Raising a lower bound with dressed operators: two C–H σ bonds and one lone pair of pyrrolidine with its C5–H14 bond stretched to 2.75 Å

Pyrrolidine (C₄H₉N, SMILES C1CCNC1, with its heavy atoms numbered from the left), with its C5–H14 bond stretched from 1.09 to 2.75 Å. Bond lengths in Å: C5–H13 1.09. We keep 6 electrons in 6 localized RHF/6-31G orbitals, and freeze the other 34. Filled in the mean field: 1 = σ(C5–H13), 2 = sp(N), 3 = σ(C5–H14). Empty: 4 = σ*(C5–H14), 5 = σ*(C5–H13), 6 = outer sp(N). Outer orbitals lie beyond the valence shells.

Let a_p and b_p remove an up and a down electron from orbital p, and E_pq = a_p†a_q + b_p†b_q. Then H = Σ h_pq E_pq + ½ Σ (pq|rs) (E_pq E_rs − δ_qr E_ps) is defined by these rounded integrals, with h_pq = h_qp and (pq|rs) = (qp|rs) = (rs|pq). Any others are set to zero. That can drop small repulsion integrals, apart from their mean field, which we add to h. With that and the rounding, this H is only a model of the active space. Energies are in millihartree.
h11 = −2509, h22 = −2140, h33 = −1622, h44 = −1781, h55 = −1585, h66 = −964, h12 = −2, h13 = −14, h14 = −31, h15 = −170, h16 = 20, h23 = −99, h24 = 6, h25 = 13, h26 = 214, h34 = −327, h35 = −37, h36 = 39, h45 = −68, h46 = 34, h56 = 16
(11|11) = 702, (11|22) = 265, (11|33) = 273, (11|44) = 386, (11|55) = 646, (11|66) = 263, (22|22) = 698, (22|33) = 206, (22|44) = 281, (22|55) = 262, (22|66) = 579, (33|33) = 398, (33|44) = 378, (33|55) = 267, (33|66) = 205, (44|44) = 445, (44|55) = 377, (44|66) = 270, (55|55) = 646, (55|66) = 259, (66|66) = 524
(13|13) = 14, (14|14) = 29, (15|15) = 160, (24|24) = 29, (26|26) = 125, (34|34) = 155, (35|35) = 10, (45|45) = 21, (46|46) = 19
(11|12) = −9, (11|13) = −13, (11|15) = 14, (11|16) = −20, (11|23) = 28, (11|24) = 28, (11|26) = −21, (11|34) = 134, (11|35) = 26, (11|36) = −15, (11|46) = −32, (22|15) = 35, (22|24) = −94, (22|25) = −13, (22|26) = −154, (22|34) = 62, (22|46) = 42, (33|13) = 14, (33|14) = 16, (33|15) = 43, (33|24) = 30, (33|26) = −8, (33|34) = −47, (33|36) = −10, (33|45) = 9, (44|13) = 11, (44|14) = 12, (44|15) = 88, (44|16) = −9, (44|23) = 11, (44|24) = 29, (44|26) = −33, (44|34) = 49, (44|36) = −20, (44|46) = −24, (55|12) = −8, (55|13) = −14, (55|15) = −11, (55|16) = −19, (55|23) = 26, (55|24) = 26, (55|26) = −23, (55|34) = 130, (55|35) = 24, (55|36) = −15, (55|46) = −33, (66|15) = 33, (66|24) = −70, (66|25) = −10, (66|26) = −106, (66|34) = 59, (66|46) = 29
(13|14) = 19, (13|15) = 14, (13|45) = 13, (14|35) = 11, (14|45) = 21, (15|23) = 8, (15|24) = 10, (15|26) = −10, (15|34) = 44, (15|35) = −10, (15|36) = −10, (15|46) = −17, (15|56) = −10, (23|34) = 27, (24|26) = 33, (24|46) = −16, (26|34) = −15, (26|46) = −29, (34|35) = 9, (34|46) = −24, (35|45) = 12

E₀ is the lowest energy of this finite-basis H for 6 electrons with total spin 0. ⟨H⟩ is linear in the moments γ_pq = ⟨E_pq⟩ and Γ(pq|rs) = ⟨E_pq E_rs⟩ − δ_qr γ_ps, the spin-free one- and two-electron reduced density matrices (RDMs). As H is real, we can take the state to be real, with γ_pq = γ_qp and Γ(pq|rs) = Γ(rs|pq) = Γ(qp|sr). Minimizing ⟨H⟩ over all values of the moments that meet a chosen set of necessary conditions is a semidefinite program, and gives a lower bound (the variational 2-RDM method, or bootstrap).

Our operators are the excitations E_pq, the triplet excitations M_pq = √6 b_p†a_q, the singlet pairs S_pq = b_q a_p + b_p a_q, the triplet pairs T_pq = √6 a_q a_p, the hole pairs S† and T†, and c_p = √2 a_p and c†. The square roots only clear fractions. Averaging a state over all directions of its spin leaves γ and Γ unchanged, so we always do so, for trial states too. Then γ and Γ determine the averages of our operators' products, through ⟨a_p†a_q⟩ = γ_pq/2, ⟨a_p†b_r†b_s a_q⟩ = [2Γ(pq|rs) + Γ(ps|rq)]/6 and ⟨a_p†a_r†a_s a_q⟩ = [Γ(pq|rs) − Γ(ps|rq)]/6, and the same with a and b exchanged.

The N-representability conditions that we impose are:
- Sum rules, two for the number of electrons and one for the total spin: Σ γ_pp = 6, Σ_r Γ(pq|rr) = 5γ_pq and Σ_r Γ(pr|rq) = −γ_pq.
- The square O†O has ⟨O†O⟩ ≥ 0 for every real combination O of the operators in a chosen basis, so that their moment matrix ⟨A†B⟩ is positive semidefinite. It has a block for each type of operator, and the constant 1 counts as type E. Complete blocks give the P (S, T), Q (S†, T†) and G (E, M) conditions.

For a cubic operator O, the three-body terms cancel in the anticommutator {O†, O} = O†O + OO†, which we take as its square. So ⟨{O†, O}⟩ ≥ 0 is one more condition on the same moments (Erdahl). Cubic operators in the basis get blocks of their own, with entries ⟨{A†, B}⟩. The blocks Ec and Ma hold the products E_pq c_r (spin 1/2) and M_pq a_r (spin 3/2), and if complete they give the T2 condition. Sc and Ta hold S_pq c_r (spin 1/2) and T_pq a_r (spin 3/2), and give T1. Not all are independent, as S_pq c_r + S_qr c_p + S_rp c_q = 0.

This H is small enough to diagonalize, so we do that first. To make a trial state, we take the main kets of the exact lowest state, and optimize and round their amplitudes. This trial state, which we don't normalize, gives an upper bound. In its kets, pq creates the singlet pair a_p†b_q† + a_q†b_p†, and pp creates a_p†b_p†.
ψ = 1000|11 22 33⟩ − 403|11 22 44⟩ + 116|11 22 34⟩ − 88|22 33 55⟩ − 58|11 33 66⟩ − 39|11 22 45⟩ + 37|22 44 55⟩ − 27|11 24 33⟩ − 24|11 23 44⟩ + 24|11 44 66⟩ + 23|13 22 45⟩ − 20|11 33 46⟩ − 18|11 33 44⟩ + 17|15 22 44⟩ + 16|11 22 35⟩ − 13|22 33 44⟩ − 11|15 22 33⟩ − 11|22 34 55⟩ − 10|11 22 36⟩ − 8|15 22 34⟩ − 7|11 26 44⟩ − 7|11 34 66⟩ − 6|11 22 55⟩ + 6|11 24 66⟩ + 6|11 26 33⟩ + 6|11 26 34⟩ − 6|13 22 55⟩ + 5|11 36 44⟩ + 5|13 22 44⟩ + 5|15 22 36⟩ + 5|33 55 66⟩ − 4|14 22 33⟩ + 4|15 23 44⟩ − 4|15 24 33⟩ − 4|16 22 44⟩ + 3|11 22 46⟩ + 3|11 22 66⟩ − 3|11 25 33⟩ + 3|15 26 33⟩ + 3|22 35 44⟩ + 3|24 33 55⟩ − 2|11 23 45⟩ − 2|11 23 66⟩ + 2|11 45 66⟩ − 2|13 45 66⟩ − 2|15 22 46⟩ − 2|15 26 44⟩ − 2|22 33 45⟩ + 2|23 44 55⟩ + 2|33 44 55⟩ + 2|33 46 55⟩ − 2|44 55 66⟩ + |14 25 33⟩ + |15 33 44⟩ − |15 36 44⟩ − |15 44 66⟩ − |26 34 55⟩
Its energy is U ≈ −7887.860, and its correlation energy, counted from its first ket, is 92. The orbitals hold 1.98, 1.99, 1.70, 0.30, 0.02 and 0.01 electrons. By the gap we mean U minus the lower bound, and by a gain or loss a rise or fall of the lower bound. We also use E₀ to judge our progress and decide when to stop.

We start with every linear and quadratic operator in the basis. The bound is then −7891.78.

The solver's cost grows with the size of the moment matrix, so here we add dressed operators: fixed combinations of up to 6 terms, each of which takes only one row. To find candidates, we take the matrix that each cubic block would have if it were complete, as 1 − θ times its value at the minimizer plus θ times its value in ψ. We search it for small submatrices with a negative eigenvalue, and round the lowest eigenvectors of the most promising. There are three ways to use each: imposing only its own square, adding it to the basis as one operator, so that it can mix with the others in its block, and adding each of its terms separately. Each way includes the one before. At each step we try each candidate as one operator, and keep the one that gains most. Afterwards we compare the three ways for the winner and a random sample of the others. Choices are made before rounding, and ties or very near ties are broken arbitrarily. Gains, losses and computed bounds follow from the rounded gaps, so a very small gain or loss shows as zero. Moments, matrix entries, weights and other diagnostics are each rounded from unrounded values, so they can disagree in the last digits, or show as zero when small. Numbers are computed in floating point unless they are called proved. Proved bounds are rounded outwards, and the windows between them come from the printed numbers, as do percentages. By the minimizer we mean the optimal moments, taken near their analytic centre if they aren't unique.

The dual solution is a certificate: it writes ⟨H⟩ as the bound plus nonnegative terms, such as weighted squares. A term's slack is its value in ψ, so the slacks add up to the gap and show where the bound, or ψ, falls short. In a tight certificate, an operator's square can therefore have a large weight only if the operator nearly annihilates ψ. A certificate's split into squares isn't unique, so squares that we quote in different places can come from different splits. If a square averages to −v at the minimizer, forcing it up to zero should raise the bound by about kv²/2, where k is its stiffness. A new operator often gains more than that, since it allows other squares too. One extra solve gives the stiffness of every square: 1/k = gᵀ(∇²Φ)⁻¹g, where g is the gradient of that average with respect to the independent moments, and Φ = −μ Σ log det is the interior-point solver's barrier, summed over the blocks and scalar inequalities, at the central path's point with μ = gap/200.

Step 1. The gap is 3.92. We try 14 candidates, and show 6.
Slack in each block or other part of the certificate, leaving out any that rounds to zero: E 1.98, M 0.89, S 0.37, S† 0.44, T 0.19, T† 0.05.
Terms with most slack, taking at most one from each block: the square of E13 − 0.69 E55 − 0.59 E11 + 1.03 + … with weight 47 has 0.7; the square of M11 + 0.88 M55 + 0.63 M15 + 0.45 M33 + … with weight 70 has 0.39.
The minimizer has γ55 = 0.0255 (0.0222 in ψ) and γ44 = 0.308 (0.304 in ψ). For A = T14a5, B = T12a5, C = T13a5 and D = T14a6,
⟨{A†, A}⟩ = 6 − 3γ11 − 3γ44 − 3γ55 + Γ(11|44) + Γ(11|55) − Γ(14|41) − Γ(15|51) + Γ(44|55) − Γ(45|54) = −0.0047
⟨{A†, B}⟩ = −3γ24 + Γ(11|24) − Γ(12|41) + Γ(24|55) − Γ(25|54) = −0.0034, ⟨{B†, B}⟩ = 6 − 3γ11 − 3γ22 − 3γ55 + Γ(11|22) + Γ(11|55) − Γ(12|21) − Γ(15|51) + Γ(22|55) − Γ(25|52) = 0.010
⟨{A†, C}⟩ = −3γ34 + Γ(11|34) − Γ(13|41) + Γ(34|55) − Γ(35|54) = 0.0017, ⟨{B†, C}⟩ = −3γ23 + Γ(11|23) − Γ(12|31) + Γ(23|55) − Γ(25|53) = 0.002, ⟨{C†, C}⟩ = 6 − 3γ11 − 3γ33 − 3γ55 + Γ(11|33) + Γ(11|55) − Γ(13|31) − Γ(15|51) + Γ(33|55) − Γ(35|53) = 0.005
⟨{A†, D}⟩ = −3γ56 + Γ(11|56) − Γ(15|61) + Γ(44|56) − Γ(45|64) = −0.004, ⟨{B†, D}⟩ = Γ(24|56) − Γ(26|54) = −0.004, ⟨{C†, D}⟩ = Γ(34|56) − Γ(36|54) = 0.006, ⟨{D†, D}⟩ = 6 − 3γ11 − 3γ44 − 3γ66 + Γ(11|44) + Γ(11|66) − Γ(14|41) − Γ(16|61) + Γ(44|66) − Γ(46|64) = 0.03
So O = A + 0.3B − 0.3C + 0.1D has ⟨{O†, O}⟩ = −0.0079, against 0.0013 in ψ.
θ | O | ⟨{O†, O}⟩ | in ψ | k | kv²/2 | gain from its square | as one operator | as separate terms
0 | E31c5 − 0.9 E35c1 + 0.2 E45c5 − 0.1 E13c5 − 0.1 E41c1 − 0.06 E43c1 | −0.033 | 0.018 | 750 | 0.41 | 0.37 | 0.37 | 0.41
0 | E35c1 − 0.8 E31c5 − 0.2 E45c5 + 0.06 E43c1 | −0.017 | 0.014 | 1000 | 0.14 | 0.16 | 0.16 | 0.17
0.7 | M33a4 − 0.6 M11a4 + 0.5 M43a4 − 0.3 M42a4 − 0.1 M13a5 + 0.04 M51a3 | −0.024 | 0.0041 | 1300 | 0.37 | 0.39 | 0.39 | 0.44
0 | S45c3 − 0.9 S35c4 + 0.7 S44c1 + 0.23 S33c1 + 0.2 S55c3 | −0.031 | 0.020 | 410 | 0.20 | 0.21 | 0.21 | 0.26
0.7 | S14c5 − S45c1 − 0.1 S55c3 − 0.06 S33c1 + 0.03 S11c3 | −0.038 | 0.0023 | 740 | 0.53 | 0.50 | 0.50 | 0.52
0 | T14a5 + 0.3 T12a5 − 0.3 T13a5 + 0.1 T14a6 | −0.0079 | 0.0013 | 3100 | 0.10 | 0.09 | 0.09 | 0.12
We keep S14c5 − S45c1 − 0.1 S55c3 − 0.06 S33c1 + 0.03 S11c3. To see why S45c1 and S33c1 go together, note that S45c1|11 22 45⟩ = S33c1|11 22 33⟩. These kets have amplitudes −39 and 1000 in ψ, so they cancel in S45c1 + 0.039 S33c1. Its square averages to 0.011 in ψ, against 0.021 for S45c1 alone.

Step 2. The gap is 3.42. We try 14 candidates, and show 6.
The off-diagonal moments that lower the minimizer's energy most, relative to ψ, are Γ(15|15) = −0.183 (−0.175 in ψ; coefficient 160 in ⟨H⟩, counting every term with this moment), Γ(15|34) = −0.071 (−0.060 in ψ; coefficient 88 in ⟨H⟩) and Γ(14|14) = −0.055 (−0.022 in ψ; coefficient 29 in ⟨H⟩).
The minimizer has Γ(16|33) = −0.05 (0.00 in ψ; coefficient 0 in ⟨H⟩) and Γ(33|55) = 0.022 (0.030 in ψ). For A = T13a5 and B = T35a6,
⟨{A†, A}⟩ = 6 − 3γ11 − 3γ33 − 3γ55 + Γ(11|33) + Γ(11|55) − Γ(13|31) − Γ(15|51) + Γ(33|55) − Γ(35|53) = −0.004
⟨{A†, B}⟩ = −3γ16 − Γ(13|36) − Γ(15|56) + Γ(16|33) + Γ(16|55) = −0.082, ⟨{B†, B}⟩ = 6 − 3γ33 − 3γ55 − 3γ66 + Γ(33|55) + Γ(33|66) − Γ(35|53) − Γ(36|63) + Γ(55|66) − Γ(56|65) = 0.89
So O = A + 0.1B has ⟨{O†, O}⟩ = −0.012, against 0.0074 in ψ.
θ | O | ⟨{O†, O}⟩ | in ψ | k | kv²/2 | gain from its square | as one operator | as separate terms
0 | E44c3 − 0.8 E55c3 − 0.7 E11c3 − 0.7 E34c4 + 0.53 E22c3 − 0.23 E16c3 | −0.017 | 0.074 | 190 | 0.03 | 0.03 | 0.03 | 0.04
0.7 | M41a5 − 0.3 M31a5 − 0.03 M45a6 − 0.02 M14a5 | −0.017 | 0.0012 | 5700 | 0.82 | 0.77 | 0.77 | 0.89
0.7 | M41a5 − 0.3 M31a5 − 0.02 M14a5 | −0.013 | 0.0009 | 5600 | 0.47 | 0.45 | 0.45 | 0.48
0 | S13c5 − 0.7 S35c1 − 0.3 S45c1 + 0.1 S11c4 + 0.1 S36c5 − 0.04 S55c4 | −0.035 | 0.0084 | 1000 | 0.61 | 0.50 | 0.57 | 0.67
0.7 | T24a6 − 0.1 T23a4 − 0.03 T12a4 | −0.0091 | 0.00056 | 4400 | 0.18 | 0.18 | 0.18 | 0.28
0 | T13a5 + 0.1 T35a6 | −0.012 | 0.0074 | 3100 | 0.22 | 0.21 | 0.21 | 0.23
We keep M41a5 − 0.3 M31a5 − 0.03 M45a6 − 0.02 M14a5. Note that (M41a5)†|22 33 44⟩ = −(M14a5)†|11 22 33⟩. These kets have amplitudes −13 and 1000 in ψ, so they cancel in the adjoint of M41a5 − 0.013 M14a5. Its square averages to 0.0019 in ψ, against 0.0027 for M41a5 alone.

Step 3. The gap is 2.648. We try 17 candidates, and show 5.
Slack by part: E 1.25, M 0.48, S 0.26, S† 0.22, T 0.19, T† 0.06, Ma 0.10, Sc 0.09.
Terms with most slack: the square of E15 + 0.45 E11 + 0.41 E55 − 1.44 + … with weight 269 has 0.40; the square of M55 + 0.89 M11 + 0.81 M44 + 0.52 M33 + … with weight 66 has 0.18.
The minimizer has γ45 = 0.0330 (0.0300 in ψ; coefficient −136 in ⟨H⟩) and Γ(56|65) = −0.007 (0.000 in ψ; coefficient 0 in ⟨H⟩). For A = E42c6, B = E52c6, C = E56c2 and D = E24c6,
⟨{A†, A}⟩ = 2γ44 + Γ(22|66) + 2Γ(24|42) − Γ(44|66) = 0.0040
⟨{A†, B}⟩ = 2γ45 + 2Γ(24|52) − Γ(45|66) = 0.0063, ⟨{B†, B}⟩ = 2γ55 + Γ(22|66) + 2Γ(25|52) − Γ(55|66) = 0.004
⟨{A†, C}⟩ = −γ45 − Γ(24|52) − Γ(46|65) = −0.0039, ⟨{B†, C}⟩ = −γ55 − Γ(25|52) + Γ(26|62) − Γ(56|65) = −0.0011, ⟨{C†, C}⟩ = 2γ55 − Γ(22|55) + Γ(22|66) + 2Γ(56|65) = 0.001
⟨{A†, D}⟩ = 2Γ(24|24) = −0.09, ⟨{B†, D}⟩ = 2Γ(24|25) = 0.00, ⟨{C†, D}⟩ = −Γ(24|25) = 0.00, ⟨{D†, D}⟩ = 2γ22 − Γ(22|66) + 2Γ(24|42) + Γ(44|66) = 3.38
So O = A − 0.7B + 0.5C + 0.03D has ⟨{O†, O}⟩ = −0.0081, against 0.0092 in ψ.
θ | O | ⟨{O†, O}⟩ | in ψ | k | kv²/2 | gain from its square | as one operator | as separate terms
0 | E42c6 − 0.7 E52c6 + 0.5 E56c2 + 0.03 E24c6 | −0.0081 | 0.0092 | 700 | 0.023 | 0.023 | 0.023 | 0.025
0.7 | E35c1 − 0.38 E31c5 − 0.115 E34c1 − 0.08 E45c5 + 0.031 E13c5 + 0.03 E41c1 | −0.0069 | 0.0029 | 2600 | 0.062 | 0.062 | 0.062 | 0.082
0 | S11c6 + 0.2 S15c2 + 0.1 S55c6 | −0.013 | 0.033 | 230 | 0.019 | 0.014 | 0.014 | 0.025
0 | S26c3 + 0.2 S36c4 | −0.0037 | 0.0022 | 11000 | 0.075 | 0.091 | 0.102 | 0.103
0.7 | T14a5 + 0.1 T12a5 | −0.0088 | 0.00012 | 5400 | 0.21 | 0.240 | 0.240 | 0.245
We keep T14a5 + 0.1 T12a5. Since T12a5 takes an electron from the nearly empty σ*(C5–H13), and its adjoint puts an electron into the nearly full sp(N), both nearly annihilate ψ, and its square averages to only 0.012 there.

Step 4. The gap is 2.408. We try 15 candidates, and show 5.
Off the diagonal, the energy is lowered most by γ34 = 0.1145 (0.1129 in ψ; coefficient −654 in ⟨H⟩), Γ(15|34) = −0.071 (−0.060 in ψ; coefficient 88 in ⟨H⟩), Γ(15|44) = −0.032 (−0.027 in ψ; coefficient 176 in ⟨H⟩) and γ35 = 0.029 (0.019 in ψ; coefficient −74 in ⟨H⟩).
The minimizer has γ45 = 0.034 (0.030 in ψ; coefficient −136 in ⟨H⟩) and Γ(16|44) = 0.04 (0.01 in ψ; coefficient −18 in ⟨H⟩). For A = T24a6, B = T25a6, C = T12a4 and D = T12a3,
⟨{A†, A}⟩ = 6 − 3γ22 − 3γ44 − 3γ66 + Γ(22|44) + Γ(22|66) − Γ(24|42) − Γ(26|62) + Γ(44|66) − Γ(46|64) = 0.0017
⟨{A†, B}⟩ = −3γ45 + Γ(22|45) − Γ(24|52) + Γ(45|66) − Γ(46|65) = −0.0056, ⟨{B†, B}⟩ = 6 − 3γ22 − 3γ55 − 3γ66 + Γ(22|55) + Γ(22|66) − Γ(25|52) − Γ(26|62) + Γ(55|66) − Γ(56|65) = 0.007
⟨{A†, C}⟩ = −3γ16 − Γ(12|26) − Γ(14|46) + Γ(16|22) + Γ(16|44) = 0.068, ⟨{B†, C}⟩ = −Γ(15|46) + Γ(16|45) = −0.007, ⟨{C†, C}⟩ = 6 − 3γ11 − 3γ22 − 3γ44 + Γ(11|22) + Γ(11|44) − Γ(12|21) − Γ(14|41) + Γ(22|44) − Γ(24|42) = 0.89
⟨{A†, D}⟩ = −Γ(14|36) + Γ(16|34) = −0.05, ⟨{B†, D}⟩ = −Γ(15|36) + Γ(16|35) = −0.05, ⟨{C†, D}⟩ = −3γ34 + Γ(11|34) − Γ(13|41) + Γ(22|34) − Γ(23|42) = 0.34, ⟨{D†, D}⟩ = 6 − 3γ11 − 3γ22 − 3γ33 + Γ(11|22) + Γ(11|33) − Γ(12|21) − Γ(13|31) + Γ(22|33) − Γ(23|32) = 5.03
So O = A + 0.4B − 0.1C + 0.02D has ⟨{O†, O}⟩ = −0.0079, against 0.0093 in ψ.
θ | O | ⟨{O†, O}⟩ | in ψ | k | kv²/2 | gain from its square | as one operator | as separate terms
0.7 | M31a5 + 0.36 M31a3 − 0.3 M33a4 − 0.3 M54a5 + 0.05 M13a5 − 0.03 M31a2 | −0.0038 | 0.0010 | 2300 | 0.017 | 0.020 | 0.023 | 0.085
0.7 | S44c3 + 0.9 S33c4 − 0.74 S23c4 − 0.4 S35c4 + 0.03 S22c3 + 0.01 S11c3 | −0.016 | 0.0057 | 500 | 0.064 | 0.061 | 0.105 | 0.122
0.7 | T13a5 − 0.3 T14a5 − 0.2 T13a4 + 0.03 T35a6 + 0.01 T45a6 | −0.0047 | 0.00085 | 8900 | 0.10 | 0.097 | 0.098 | 0.137
0.7 | T13a5 − 0.2 T13a4 + 0.03 T35a6 | −0.0034 | 0.00070 | 11000 | 0.064 | 0.062 | 0.066 | 0.085
0 | T24a6 + 0.4 T25a6 − 0.1 T12a4 + 0.02 T12a3 | −0.0079 | 0.0093 | 2300 | 0.072 | 0.062 | 0.063 | 0.115
We keep S44c3 + 0.9 S33c4 − 0.74 S23c4 − 0.4 S35c4 + 0.03 S22c3 + 0.01 S11c3.

Step 5. The gap is 2.303. We try 14 candidates, and show 6.
The minimizer has Γ(55|66) = 0.013 (0.000 in ψ). For A = E55c1, B = E66c1, C = E15c5 and D = E54c1,
⟨{A†, A}⟩ = 2γ55 + 2Γ(55|55) = 0.0835
⟨{A†, B}⟩ = 2Γ(55|66) = 0.0260, ⟨{B†, B}⟩ = 2γ66 + 2Γ(66|66) = 0.0344
⟨{A†, C}⟩ = −2Γ(15|15) = 0.356, ⟨{B†, C}⟩ = 0, ⟨{C†, C}⟩ = γ11 − Γ(11|55) + Γ(55|55) = 1.98
⟨{A†, D}⟩ = Γ(11|45) + 2Γ(45|55) = 0.067, ⟨{B†, D}⟩ = 2Γ(45|66) = 0.003, ⟨{C†, D}⟩ = 0, ⟨{D†, D}⟩ = 2γ55 + Γ(11|44) − Γ(11|55) + 2Γ(45|54) = 0.63
So O = A − 0.7B − 0.2C − 0.1D has ⟨{O†, O}⟩ = −0.0059, against 0.024 in ψ.
θ | O | ⟨{O†, O}⟩ | in ψ | k | kv²/2 | gain from its square | as one operator | as separate terms
0 | E55c1 − 0.7 E66c1 − 0.2 E15c5 − 0.1 E54c1 | −0.0059 | 0.024 | 420 | 0.007 | 0.004 | 0.004 | 0.006
0 | M64a6 + 0.2 M44a6 + 0.1 M61a4 | −0.0034 | 0.0095 | 3200 | 0.018 | 0.017 | 0.024 | 0.052
0 | S46c2 − 0.5 S16c2 + 0.4 S12c6 − 0.3 S26c5 − 0.2 S16c3 − 0.1 S14c2 | −0.0068 | 0.011 | 1200 | 0.028 | 0.025 | 0.027 | 0.052
0 | T13a5 − 0.4 T13a4 + 0.1 T35a6 | −0.0061 | 0.0091 | 2500 | 0.047 | 0.044 | 0.045 | 0.100
0 | T13a5 − 0.5 T13a4 + 0.2 T14a6 + 0.1 T35a6 + 0.02 T45a6 | −0.010 | 0.0092 | 2000 | 0.10 | 0.091 | 0.092 | 0.154
0.7 | T24a6 + 0.3 T25a6 − 0.1 T34a6 − 0.03 T12a4 + 0.01 T12a3 | −0.0053 | 0.0011 | 7900 | 0.11 | 0.102 | 0.104 | 0.128
We keep T24a6 + 0.3 T25a6 − 0.1 T34a6 − 0.03 T12a4 + 0.01 T12a3. Since T25a6 takes an electron from the nearly empty outer sp(N), and its adjoint puts an electron into the nearly full sp(N), both nearly annihilate ψ, and its square averages to only 0.010 there.

Step 6. The gap is 2.199. We try 16 candidates, and show 5.
The minimizer has γ55 = 0.0251 (0.0222 in ψ) and Γ(46|55) = 0.005 (0.000 in ψ; coefficient −66 in ⟨H⟩). For A = T14a5 and B = T15a6,
⟨{A†, A}⟩ = 6 − 3γ11 − 3γ44 − 3γ55 + Γ(11|44) + Γ(11|55) − Γ(14|41) − Γ(15|51) + Γ(44|55) − Γ(45|54) = 0.0000
⟨{A†, B}⟩ = 3γ46 − Γ(11|46) + Γ(14|61) + Γ(45|56) − Γ(46|55) = −0.0060, ⟨{B†, B}⟩ = 6 − 3γ11 − 3γ55 − 3γ66 + Γ(11|55) + Γ(11|66) − Γ(15|51) − Γ(16|61) + Γ(55|66) − Γ(56|65) = 0.005
So O = A + 0.7B has ⟨{O†, O}⟩ = −0.0060, against 0.0018 in ψ.
θ | O | ⟨{O†, O}⟩ | in ψ | k | kv²/2 | gain from its square | as one operator | as separate terms
0 | E55c1 − 0.6 E66c1 − 0.3 E23c1 − 0.2 E15c5 − 0.1 E54c1 − 0.05 E45c3 | −0.0089 | 0.022 | 300 | 0.012 | 0.005 | 0.005 | 0.007
0 | S45c3 + 0.6 S44c1 + 0.2 S33c1 + 0.15 S33c5 + 0.1 S55c3 − 0.03 S23c1 | −0.012 | 0.0079 | 840 | 0.060 | 0.045 | 0.053 | 0.127
0 | S45c3 + 0.5 S44c1 + 0.17 S33c1 + 0.15 S33c5 + 0.1 S55c3 | −0.0091 | 0.0064 | 1300 | 0.054 | 0.042 | 0.059 | 0.094
0.7 | S45c1 − 0.9 S35c1 − 0.5 S45c3 − 0.17 S44c1 − 0.1 S33c5 − 0.02 S11c3 | −0.018 | 0.0020 | 380 | 0.062 | 0.042 | 0.057 | 0.088
0 | T14a5 + 0.7 T15a6 | −0.0060 | 0.0018 | 2400 | 0.043 | 0.037 | 0.084 | 0.088
We keep T14a5 + 0.7 T15a6.

Step 7. The gap is 2.115. We try 17 candidates, and show 6.
The minimizer has Γ(13|45) = −0.049 (−0.041 in ψ; coefficient 26 in ⟨H⟩). For A = M51a5, B = M43a5, C = M34a5 and D = M51a4,
⟨{A†, A}⟩ = 3γ55 − Γ(11|55) − 2Γ(15|51) − 3Γ(55|55) = 0.0161
⟨{A†, B}⟩ = −2Γ(13|45) − Γ(15|43) = 0.0662, ⟨{B†, B}⟩ = 3γ44 − 2Γ(33|44) + Γ(33|55) − Γ(34|43) − Γ(35|53) − 2Γ(44|55) − Γ(45|54) = 0.836
⟨{A†, C}⟩ = −2Γ(14|35) − Γ(15|34) = 0.142, ⟨{B†, C}⟩ = −3Γ(34|34) = 2.022, ⟨{C†, C}⟩ = 3γ33 − 2Γ(33|44) − 2Γ(33|55) − Γ(34|43) − Γ(35|53) + Γ(44|55) − Γ(45|54) = 4.98
⟨{A†, D}⟩ = Γ(11|45) − Γ(14|51) − 3Γ(45|55) = 0.100, ⟨{B†, D}⟩ = 0, ⟨{C†, D}⟩ = 3Γ(15|35) = 0.05, ⟨{D†, D}⟩ = 3γ55 + Γ(11|44) − 2Γ(11|55) − Γ(14|41) − Γ(15|51) − 2Γ(44|55) − Γ(45|54) = 0.90
So O = A − 0.5B + 0.18C − 0.1D has ⟨{O†, O}⟩ = −0.0054, against 0.0031 in ψ.
θ | O | ⟨{O†, O}⟩ | in ψ | k | kv²/2 | gain from its square | as one operator | as separate terms
0 | E55c1 − 0.6 E66c1 − 0.3 E23c1 − 0.2 E15c5 − 0.1 E54c1 − 0.05 E45c3 | −0.0088 | 0.022 | 310 | 0.012 | 0.007 | 0.007 | 0.009
0 | M51a5 − 0.5 M43a5 + 0.18 M34a5 − 0.1 M51a4 | −0.0054 | 0.0031 | 2200 | 0.032 | 0.021 | 0.021 | 0.063
0 | S11c6 + 0.1 S55c6 | −0.0093 | 0.034 | 180 | 0.008 | 0.004 | 0.008 | 0.011
0 | S45c3 − 0.6 S34c5 + 0.6 S44c1 + 0.3 S33c5 + 0.2 S33c1 + 0.15 S55c3 | −0.015 | 0.011 | 360 | 0.041 | 0.040 | 0.064 | 0.108
0.7 | S35c1 − S45c1 − 0.05 S33c1 − 0.04 S55c3 + 0.02 S11c3 | −0.0094 | 0.0018 | 300 | 0.013 | 0.010 | 0.015 | 0.022
0.7 | T23a6 − 0.7 T12a6 − 0.1 T13a4 − 0.1 T23a5 + 0.01 T45a6 | −0.0050 | 0.00073 | 2400 | 0.030 | 0.028 | 0.029 | 0.061
We keep S45c3 − 0.6 S34c5 + 0.6 S44c1 + 0.3 S33c5 + 0.2 S33c1 + 0.15 S55c3. Note that S44c1|11 22 44⟩ = S33c1|11 22 33⟩. These kets have amplitudes −403 and 1000 in ψ, so they cancel in S44c1 + 0.4 S33c1. Its square averages to 0.051 in ψ, against 1.1 for S44c1 alone.

Step 8. The gap is 2.051. We try 15 candidates, and show 5.
The minimizer has Γ(22|55) = 0.035 (0.044 in ψ) and γ55 = 0.0247 (0.0222 in ψ). For A = S55c2, B = S11c2 and C = S55c3,
⟨{A†, A}⟩ = 8 − 4γ22 − 8γ55 + 4Γ(22|55) + 4Γ(55|55) = 0.058
⟨{A†, B}⟩ = 4Γ(15|15) = −0.710, ⟨{B†, B}⟩ = 8 − 8γ11 − 4γ22 + 4Γ(11|11) + 4Γ(11|22) = 7.89
⟨{A†, C}⟩ = −4γ23 + 4Γ(23|55) = −0.084, ⟨{B†, C}⟩ = 0, ⟨{C†, C}⟩ = 8 − 4γ33 − 8γ55 + 4Γ(33|55) + 4Γ(55|55) = 1.22
So O = A + 0.1B + 0.1C has ⟨{O†, O}⟩ = −0.010, against 0.040 in ψ.
θ | O | ⟨{O†, O}⟩ | in ψ | k | kv²/2 | gain from its square | as one operator | as separate terms
0 | E55c1 − 0.7 E66c1 − 0.2 E15c5 − 0.1 E54c1 | −0.0041 | 0.024 | 360 | 0.003 | 0.001 | 0.001 | 0.002
0 | E55c1 − 0.55 E11c1 − 0.5 E66c1 + 0.26 E22c1 − 0.23 E15c5 − 0.1 E54c1 | −0.0090 | 0.031 | 200 | 0.008 | 0.003 | 0.003 | 0.003
0 | M41a5 − 0.7 M54a5 − 0.2 M41a4 − 0.2 M53a5 | −0.0030 | 0.0043 | 1300 | 0.006 | 0.005 | 0.034 | 0.043
0 | S55c2 + 0.1 S11c2 + 0.1 S55c3 | −0.010 | 0.040 | 150 | 0.008 | 0.003 | 0.003 | 0.015
0.7 | T23a6 + 0.6 T24a6 − 0.3 T12a6 + 0.3 T15a6 + 0.1 T34a6 − 0.02 T12a4 | −0.0034 | 0.00042 | 1800 | 0.010 | 0.006 | 0.015 | 0.033
We keep M41a5 − 0.7 M54a5 − 0.2 M41a4 − 0.2 M53a5.

Step 9. The gap is 2.017. We try 16 candidates, and show 4.
The minimizer has γ55 = 0.0248 (0.0222 in ψ). For A = T13a5, B = T12a5 and C = T35a6,
⟨{A†, A}⟩ = 6 − 3γ11 − 3γ33 − 3γ55 + Γ(11|33) + Γ(11|55) − Γ(13|31) − Γ(15|51) + Γ(33|55) − Γ(35|53) = 0.0016
⟨{A†, B}⟩ = −3γ23 + Γ(11|23) − Γ(12|31) + Γ(23|55) − Γ(25|53) = 0.0026, ⟨{B†, B}⟩ = 6 − 3γ11 − 3γ22 − 3γ55 + Γ(11|22) + Γ(11|55) − Γ(12|21) − Γ(15|51) + Γ(22|55) − Γ(25|52) = 0.012
⟨{A†, C}⟩ = −3γ16 − Γ(13|36) − Γ(15|56) + Γ(16|33) + Γ(16|55) = −0.046, ⟨{B†, C}⟩ = −Γ(13|26) + Γ(16|23) = 0.010, ⟨{C†, C}⟩ = 6 − 3γ33 − 3γ55 − 3γ66 + Γ(33|55) + Γ(33|66) − Γ(35|53) − Γ(36|63) + Γ(55|66) − Γ(56|65) = 0.90
So O = A − 0.2B + 0.05C has ⟨{O†, O}⟩ = −0.0015, against 0.0017 in ψ.
θ | O | ⟨{O†, O}⟩ | in ψ | k | kv²/2 | gain from its square | as one operator | as separate terms
0 | E55c1 − 0.6 E11c1 − 0.5 E66c1 + 0.3 E22c1 − 0.23 E15c5 − 0.1 E54c1 | −0.0085 | 0.034 | 180 | 0.007 | 0.003 | 0.003 | 0.004
0.7 | M11a5 + 0.6 M61a5 − 0.3 M31a4 + 0.1 M41a3 − 0.05 M61a4 + 0.02 M51a3 | −0.0057 | 0.0018 | 1500 | 0.024 | 0.021 | 0.036 | 0.057
0 | S11c6 + 0.1 S55c6 | −0.0075 | 0.034 | 170 | 0.005 | 0.003 | 0.010 | 0.013
0 | T13a5 − 0.2 T12a5 + 0.05 T35a6 | −0.0015 | 0.0017 | 9300 | 0.010 | 0.009 | 0.013 | 0.019
We keep M11a5 + 0.6 M61a5 − 0.3 M31a4 + 0.1 M41a3 − 0.05 M61a4 + 0.02 M51a3. Note that M61a5|11 22 45⟩ = M61a4|11 22 44⟩. These kets have amplitudes −39 and −403 in ψ, so they cancel in M61a5 − 0.097 M61a4. Its square averages to 0.0031 in ψ, against 0.012 for M61a5 alone.

Step 10. The gap is 1.981. We try 16 candidates, and show 6.
Slack by part: E 0.88, M 0.26, S 0.11, S† 0.19, T 0.09, T† 0.11, Ma 0.12, Sc 0.15, Ta 0.07.
The minimizer has Γ(44|66) = 0.007 (0.003 in ψ) and Γ(16|44) = 0.032 (0.005 in ψ; coefficient −18 in ⟨H⟩). For A = M64a6, B = M61a6, C = M33a6 and D = M61a4,
⟨{A†, A}⟩ = 3γ66 − Γ(44|66) − 2Γ(46|64) − 3Γ(66|66) = 0.0016
⟨{A†, B}⟩ = −Γ(14|66) − 2Γ(16|64) = −0.0016, ⟨{B†, B}⟩ = 3γ66 − Γ(11|66) − 2Γ(16|61) − 3Γ(66|66) = 0.003
⟨{A†, C}⟩ = −Γ(33|46) − 2Γ(34|63) = 0.010, ⟨{B†, C}⟩ = −2Γ(13|36) − Γ(16|33) = 0.001, ⟨{C†, C}⟩ = 3γ33 − 3Γ(33|33) − Γ(33|66) − 2Γ(36|63) = 0.08
⟨{A†, D}⟩ = Γ(14|46) − Γ(16|44) + 3Γ(16|66) = −0.049, ⟨{B†, D}⟩ = Γ(11|46) − Γ(14|61) − 3Γ(46|66) = −0.017, ⟨{C†, D}⟩ = 0, ⟨{D†, D}⟩ = 3γ66 + Γ(11|44) − 2Γ(11|66) − Γ(14|41) − Γ(16|61) − 2Γ(44|66) − Γ(46|64) = 0.91
So O = A + 0.4B − 0.1C + 0.06D has ⟨{O†, O}⟩ = −0.0039, against 0.0035 in ψ.
θ | O | ⟨{O†, O}⟩ | in ψ | k | kv²/2 | gain from its square | as one operator | as separate terms
0.7 | M64a6 − 0.4 M42a6 − 0.02 M23a6 + 0.02 M61a4 + 0.02 M62a4 | −0.0029 | 0.00083 | 4100 | 0.017 | 0.013 | 0.015 | 0.023
0 | M64a6 + 0.4 M61a6 − 0.1 M33a6 + 0.06 M61a4 | −0.0039 | 0.0035 | 2500 | 0.019 | 0.013 | 0.019 | 0.022
0.7 | M64a6 − 0.5 M42a6 + 0.2 M22a4 + 0.03 M62a4 − 0.02 M23a6 + 0.02 M61a4 | −0.0038 | 0.00088 | 2900 | 0.021 | 0.018 | 0.019 | 0.029
0 | S11c6 + 0.1 S55c6 | −0.0075 | 0.034 | 150 | 0.004 | 0.001 | 0.007 | 0.011
0 | S55c2 + 0.1 S11c2 + 0.07 S55c3 | −0.0077 | 0.039 | 140 | 0.004 | 0.001 | 0.003 | 0.011
0 | S23c6 − S36c2 + 0.3 S34c6 − 0.2 S34c2 | −0.0050 | 0.0018 | 1200 | 0.015 | 0.013 | 0.033 | 0.049
We keep S23c6 − S36c2 + 0.3 S34c6 − 0.2 S34c2.

Step 11. The gap is 1.948. We try 14 candidates, and show 6.
Terms with most slack: the square of E15 + 0.17 E34 − 0.14 E26 + 0.13 E44 + … with weight 458 has 0.33; the square of T34† + 0.43 T15† + 0.15 T26† + 0.14 T24† + … with weight 38 has 0.11.
θ | O | ⟨{O†, O}⟩ | in ψ | k | kv²/2 | gain from its square | as one operator | as separate terms
0 | E55c1 − 0.6 E66c1 − 0.18 E15c5 − 0.1 E54c1 − 0.05 E45c3 + 0.02 E25c2 | −0.0045 | 0.017 | 450 | 0.005 | 0.001 | 0.001 | 0.001
0 | M12a5 + 0.1 M51a2 + 0.06 M13a5 − 0.03 M42a3 − 0.02 M14a5 | −0.0064 | 0.028 | 250 | 0.005 | 0.001 | 0.003 | 0.029
0 | S11c6 + 0.1 S55c6 | −0.0067 | 0.034 | 150 | 0.003 | 0.001 | 0.006 | 0.010
0.7 | S24c6 − 0.41 S34c6 − 0.23 S44c2 + 0.19 S33c6 − 0.09 S33c2 − 0.04 S35c6 | −0.0021 | 0.00066 | 3900 | 0.009 | 0.007 | 0.015 | 0.049
0.7 | T23a6 − 0.3 T12a6 + 0.2 T15a6 | −0.0018 | 0.00023 | 5200 | 0.008 | 0.005 | 0.006 | 0.008
0.7 | T23a6 − 0.3 T12a6 + 0.3 T15a6 + 0.1 T34a6 | −0.0024 | 0.00038 | 3400 | 0.010 | 0.006 | 0.008 | 0.013
We keep S24c6 − 0.41 S34c6 − 0.23 S44c2 + 0.19 S33c6 − 0.09 S33c2 − 0.04 S35c6. Note that (S34c6)†|11 22 34⟩ = −(S33c6)†|11 22 44⟩. These kets have amplitudes 116 and −403 in ψ, so they cancel in the adjoint of S34c6 − 0.29 S33c6. Its square averages to 0.010 in ψ, against 0.10 for S34c6 alone.

Step 12. The gap is 1.933. We try 13 candidates, and show 5.
θ | O | ⟨{O†, O}⟩ | in ψ | k | kv²/2 | gain from its square | as one operator | as separate terms
0 | E42c6 − 0.8 E52c6 − 0.2 E51c6 + 0.1 E43c6 + 0.02 E24c6 | −0.0019 | 0.0052 | 880 | 0.002 | 0.001 | 0.001 | 0.002
0 | S11c6 + 0.2 S11c5 + 0.2 S15c2 − 0.1 S34c6 + 0.1 S55c6 | −0.0070 | 0.032 | 160 | 0.004 | 0.001 | 0.008 | 0.059
0 | S55c1 − 0.8 S14c5 + 0.5 S35c4 + 0.5 S45c1 + 0.4 S34c1 | −0.0061 | 0.0059 | 600 | 0.011 | 0.010 | 0.049 | 0.078
0.7 | T14a5 − 0.3 T23a4 − 0.3 T34a5 + 0.1 T12a5 | −0.0027 | 0.00038 | 3900 | 0.014 | 0.013 | 0.018 | 0.023
0 | T14a5 − 0.5 T23a4 | −0.0024 | 0.00094 | 1500 | 0.004 | 0.004 | 0.010 | 0.017
We keep S55c1 − 0.8 S14c5 + 0.5 S35c4 + 0.5 S45c1 + 0.4 S34c1.

With 12 dressed operators, the bound is −7889.744 and the gap is 1.884. We stop here to keep the program small. The operators' squares alone would leave a gap of 2.134, and their separate terms (46 operators) would leave 1.575.
For comparison, a greedy search with up to 12 plain operators, which also adds many operators at once and prunes them, picks these, with the gap after each: M11a5, M31a4 and M41a3 → 3.49; M51a3 → 3.24; M13a4, M14a5, M31a5, M41a5, M43a5, M45a6, M51a4 and M51a5 → 2.435.

Completing every cubic block would leave a gap of 0.147.

The sum-of-squares certificate for the conditions that we chose, rounded to rational numbers and verified in exact arithmetic, proves E₀ ≥ −7889.744. These are some of its main squares:
weight | operator | slack
490 | E15 − 0.11 E55 + 0.09 E51 + 0.1 + … | 0.31
483 | E26 + 0.19 E33 + 0.16 E11 − 0.64 + … | 0.09
170 | E55 + 0.99 E11 + 0.62 E44 − 3.2 + … | 0.09
76 | E34 + 0.39 E43 − 0.28 E46 + 0.25 E44 + … | 0.22
52 | S33† − 0.61 S34† + 0.33 S44† + 0.12 S24† + … | 0.02
41 | E33 + 0.99 E44 − 0.37 E46 − 2.06 + … | 0.08

With the trial state, we have proved −7889.744 ≤ E₀ ≤ −7887.859, a window of 1.885, or 2.0% of ψ's correlation energy. Our earlier diagonalization gave E₀ ≈ −7887.955, so the lower bound is off by 1.789 and the upper by 0.096.